A one-dimensional cluster ABC with contact forces

The real line holds one particle A of mass 2, one particle B of mass 1 and one particle C of mass 1. H = Σpᵢ²/2mᵢ + Σgᵢⱼδ(xᵢ − xⱼ) over three pairs (ħ = 1), where g(AB) = −4, g(AC) = 1 and g(BC) = −2. Is ABC stable, and where is the bottom E of its spectrum?

Decimal bounds, including those on the margin of stability, are rounded outwards (lower ones down, upper ones up). Percentages come from the printed bounds.

A pair of reduced mass μ has the cusp exp(−κ|x|), with κ = −μg: κ(AB) = 4 × 2/3 = 8/3, κ(AC) = −1 × 2/3 = −2/3 and κ(BC) = 2 × 1/2 = 1. So AB is bound at −½ × 8/3 × 4 = −16/3 and BC is bound at −½ × 1 × 2 = −1.

Hall–Post: the internal kinetic energy is the sum of the pairs' relative ones with weights (mᵢ + mⱼ)/4, and each weight divides that pair's energy. Dropping the AC repulsion leaves E ≥ −(16/3)/(3/4) − 1/(1/2) = −82/9 ≥ −9.1112.

Barta: E is at least the least Hψ/ψ of any positive ψ. The product ψ of the three cusps cancels every δ, and decays in each gap at the rate a = Σκ of the pairs spanning it. With vᵢ = −∂ᵢ ln ψ/mᵢ, the three orderings up to reflection have
ordering | a | v | Hψ/ψ = −Σ½mv² | probability
ABC | 2, 1/3 | −1, 5/3, 1/3 | −1 − 25/18 − 1/18 = −22/9 | 11/18
ACB | 2, 11/3 | −1, −5/3, 11/3 | −1 − 25/18 − 121/18 = −82/9 | 1/18
BAC | 11/3, 1/3 | −11/3, 5/3, 1/3 | −121/18 − 25/9 − 1/18 = −86/9 | 1/3
The least value, in BAC, proves E ≥ −86/9 ≥ −9.5556. The probabilities go as 1/Πa, and averaging gives E ≤ −140/27 ≤ −5.1851.

The v need not be a gradient. Squaring ∂ᵢ + mᵢvᵢ proves E ≥ −max Σ½mv² whenever the separation speeds of two neighbours, before and after their exchange, add up to at least −2g: 8 for AB, −2 for AC and 4 for BC. The optimum rounds to this, with v reversed and negated in mirror images.
ordering | v | Σ½mv²
ABC | −1.72, 2.06, 1.4 | 6.0602
ACB | −0.56, −1.77, 2.89 | 6.0561
BAC | −2.97, 1.25, 0.46 | 6.07875
In BAC, for instance, BA has 4.22 + 3.78 = 8 with ABC and AC has −0.79 − 1.21 = −2 with BCA. Hence E ≥ −6.07875.

For an upper bound, let the rate in a gap depend freely on the two groups that it separates: a = 2.8 for A–BC, 3.2 for B–AC and 0.74 for C–AB.
ordering | probability | v | Σ½mv² | contacts Σga
ABC | 0.4748 | −1.4, 2.06, 0.74 | 4.356 | −11.2 − 1.48 = −12.68
ACB | 0.1098 | −1.4, −0.4, 3.2 | 7.160 | 2.8 − 6.4 = −3.6
BAC | 0.4154 | −3.2, 1.23, 0.74 | 6.907 | −12.8 + 0.74 = −12.06
The unrounded entries give E ≤ −5.7022, and sums of 3, 8 and 24 such functions give −5.7581, −5.8065 and −5.8103 (0.37 s).

Against E ≤ −5.8103, relative gaps are 57% for Hall–Post, 64% for Barta and 4.4% for the unrounded v, whose bound is −6.0676 (5 ms). Dropping the AC repulsion lowers that to −6.703. Uncertified, the optimum's multipliers (and the trial state) give probability 0.378 (0.450) to ABC, 0.440 (0.427) to BAC and 0.182 (0.123) to ACB, while ⟨δ⟩ is 2.61 (2.64) for AB, 0.41 (0.57) for AC and 1.05 (0.81) for BC.

Thresholds are −16/3 for C + AB, −1 for A + BC and 0 for B + AC. So ABC is stable, by at least 0.4769 and at most 0.7343, against C + AB.